One proton and three neutrons in the 0h11/2 shell with a Gaussian force: bounds on the lowest T = 1 level

One proton and three neutrons occupy one j = 11/2 orbit, a finite basis of 24 states. In MeV,
H = −2 n₀ − 0.97 n₁ − 1.26 n₂ − 1.19 n₃ − 0.5 n₄ − 1.23 n₅ − 0.06 n₆ − 1.32 n₇ + 0.28 n₈ − 1.73 n₉ + 0.79 n₁₀ − 4.42 n₁₁,
where n_J counts the pairs of angular momentum J = 0, …, 11 (isospin 1 for even J, 0 for odd). The pair energies come, scaled and rounded, from an attraction ∝ exp(−r²/μ²) in even partial waves, and a repulsion half as strong in odd ones, with μ = 1.5 in units of the oscillator length. Bound E, the lowest of the 125 levels with isospin T = 1 and any total spin I.

Bounds are rounded outwards (lower ones down, upper ones up), and the certificate's collected terms down. Gaps and percentages come from the printed numbers.

⟨H⟩ depends only on the mean n_J ≥ 0, so minimizing it under any conditions that every state obeys bounds E from below. There are 4·3/2 = 6 pairs, so E ≥ 6·(−4.42) = −26.52. Written as a sum over pairs, T² fixes Y = n₀ + n₂ + n₄ + n₆ + n₈ + n₁₀ at T(T + 1)/2 + 3·4·2/8 = 4. These sum rules give −16.84, at n₀ = 4 and n₁₁ = 2.

The square of the rank-k multipole operator (k = 1, …, 11) can't be negative. Recoupled into pairs, it is G_k = 4 + 2 Σ R_k(J) n_J ≥ 0, with R_k(J) = −12(−1)^J{11/2 11/2 J; 11/2 11/2 k} (a 6j symbol). The isovector one (k ≥ 1) is G′_k = 12 + 2 (Σ_(J even) − 3 Σ_(J odd)) R_k(J) n_J ≥ 0. The SO(5) quasi-spin Casimir gives n₀ = [(4 − v)(26 − v)/4 + t(t + 1) − 2]/12 at seniority v and reduced isospin t. State counting allows (v, t) = (2, 1), (2, 0) and (4, 1), with n₀ = 1, 5/6 and 0, so n₀ ≤ 1.

Of these 23 inequalities the minimum violates nine. Each step imposes the violated one that raises the bound most. Only the closest runners-up are named, and bounds come from the unrounded minima.
1. G₁₁ = 4 − (1352078 n₀ − 1144066 n₁ + 817190 n₂ − 490314 n₃ + 245157 n₄ − 100947 n₅ + 33649 n₆ − 8855 n₇ + 1771 n₈ − 253 n₉ + 23 n₁₀ − n₁₁)/676039 is −4.00 there. Imposing G₁₁ ≥ 0 gives E ≥ −13.18, at n₀ ≈ 1.56, n₄ ≈ 2.44 and n₁₁ = 2. In its place, n₀ ≤ 1 would give −14.62, G′₁ (which was −6.2) would give −14.90 and G₃ (which was −2.5) would give −15.22.
2. G′₁ = 12 − (286 n₀ − 834 n₁ + 262 n₂ − 714 n₃ + 206 n₄ − 498 n₅ + 118 n₆ − 186 n₇ − 2 n₈ + 222 n₉ − 154 n₁₀ + 726 n₁₁)/143 is −4.79 there. Imposing G′₁ ≥ 0 gives E ≥ −12.30, at n₀ ≈ 2.04, n₁ ≈ 0.463, n₄ ≈ 1.96 and n₁₁ ≈ 1.54. In its place, n₀ ≤ 1 would give −13.16 and G₇ (which was −0.44) would give −13.18.
3. G₁ = 4 − (286 n₀ + 278 n₁ + 262 n₂ + 238 n₃ + 206 n₄ + 166 n₅ + 118 n₆ + 62 n₇ − 2 n₈ − 74 n₉ − 154 n₁₀ − 242 n₁₁)/143 is −1.20 there. Imposing G₁ ≥ 0 gives E ≥ −12.20, at n₀ ≈ 2.27, n₁ ≈ 0.381, n₄ ≈ 0.0502, n₆ ≈ 1.68 and n₁₁ ≈ 1.62. In its place, n₀ ≤ 1 would give −12.23.
4. Imposing n₀ ≤ 1 gives E ≥ −12.06, at n₀ = 1, n₁ ≈ 0.381, n₂ ≈ 2.19, n₆ ≈ 0.00851, n₈ ≈ 0.806 and n₁₁ ≈ 1.62. In its place, G₉ (which was −1.7) would give −12.16.
Now all 23 hold. For a certificate, subtract the conditions with rounded multipliers, collect terms, and give all 6 pairs the lowest coefficient:
H ≥ H − 0.718 G₁₁ − 0.245 G′₁ − 0.12 G₁ − 0.11 (1 − n₀) − 3.66 (Y − 4)
≥ 8.238 − 3.384 n₀ − 3.381 n₁ − 3.384 n₂ − 2.735 n₃ − 3.374 n₄ − 2.052 n₅ − 3.384 n₆ − 1.597 n₇ − 3.384 n₈ − 1.413 n₉ − 3.264 n₁₀ − 3.380 n₁₁
≥ 8.238 − 6·3.384 ≥ −12.07. The unrounded certificate, which isn't printed, proves the stronger −12.06.
Leaving out one group at a time, the linear program falls to −13.16 without the G′_k, to −12.84 without the odd-rank G_k and to −12.16 without seniority, and can spare the even-rank G_k.

Trial states in this sector bound E from above. The best T = 1 vector in 158 determinants (10 ms), with n_J ≈ 0.30, 0.29, 1.31, 0.18, 0.70, 0.03, 0.17, 0.002, 0.04, 0.01, 1.48, 1.49, gives E ≤ −8.57. The best vector's excess of 3.50 MeV over −12.07 comes from the certificate's terms (multiplier times value in the unrounded state), led by 0.718·2.18 for G₁₁ (45%), 0.245·4.56 for G′₁ (32%), 0.12·3.08 for G₁ (11%), 0.12·1.48 for n₁₀ (5%) and 0.649·0.175 for n₃ (3%).

For O of the form a†a†a† (T1) or a†a†a (T2), the three-body terms of O†O + OO† ≥ 0 cancel, which leaves 61 matrix conditions on the n_J, of size ≤ 12. Step 4 violates twelve, above all T2 at rank 11/2 and isospin 1/2. That one implies −40 n₀ + 168 n₁ − 26 n₂ + 133 n₃ + 77 n₅ + 20 n₆ + 44 n₇ + 28 n₈ + 9 n₉ + 39 n₁₀ − 19 n₁₁ ≥ 0, where step 4 has −41, and this cut alone gives −11.17. With all 61, a minimum (uncertified) has n_J ≈ 1.00, 0.38, 1.74, 0.18, 0.00, 0.00, 0.19, 0.00, 1.07, 0.00, 0.00, 1.45.
conditions | E ≥ | gap | time
sum rules | −16.84 | 186% | <1 ms
linear program | −12.06 | 78% | 2 ms
+ T1 | −12.06 | 78% | 40 ms
+ T2 | −10.88 | 52% | 90 ms
Gaps to the upper bound are shares of the 4.45 MeV of binding below −4.12, the mean energy of all T = 1 states. So −10.88 ≤ E ≤ −8.57 MeV, with the lower bound from the T2 row, whose own certificate isn't printed.

For 4 nucleons, each isospin has its own value of Y, and so its own two lower bounds and upper bound:
T | levels | linear program | + T1, T2 | E ≤
0 | 98 | −15.52 | −14.54 | −14.25
1 | 125 | −12.06 | −10.88 | −8.57
2 | 33 | −2.74 | −2.71 | −2.68
This proves that T = 0 lies lowest, by at least 3.37 MeV.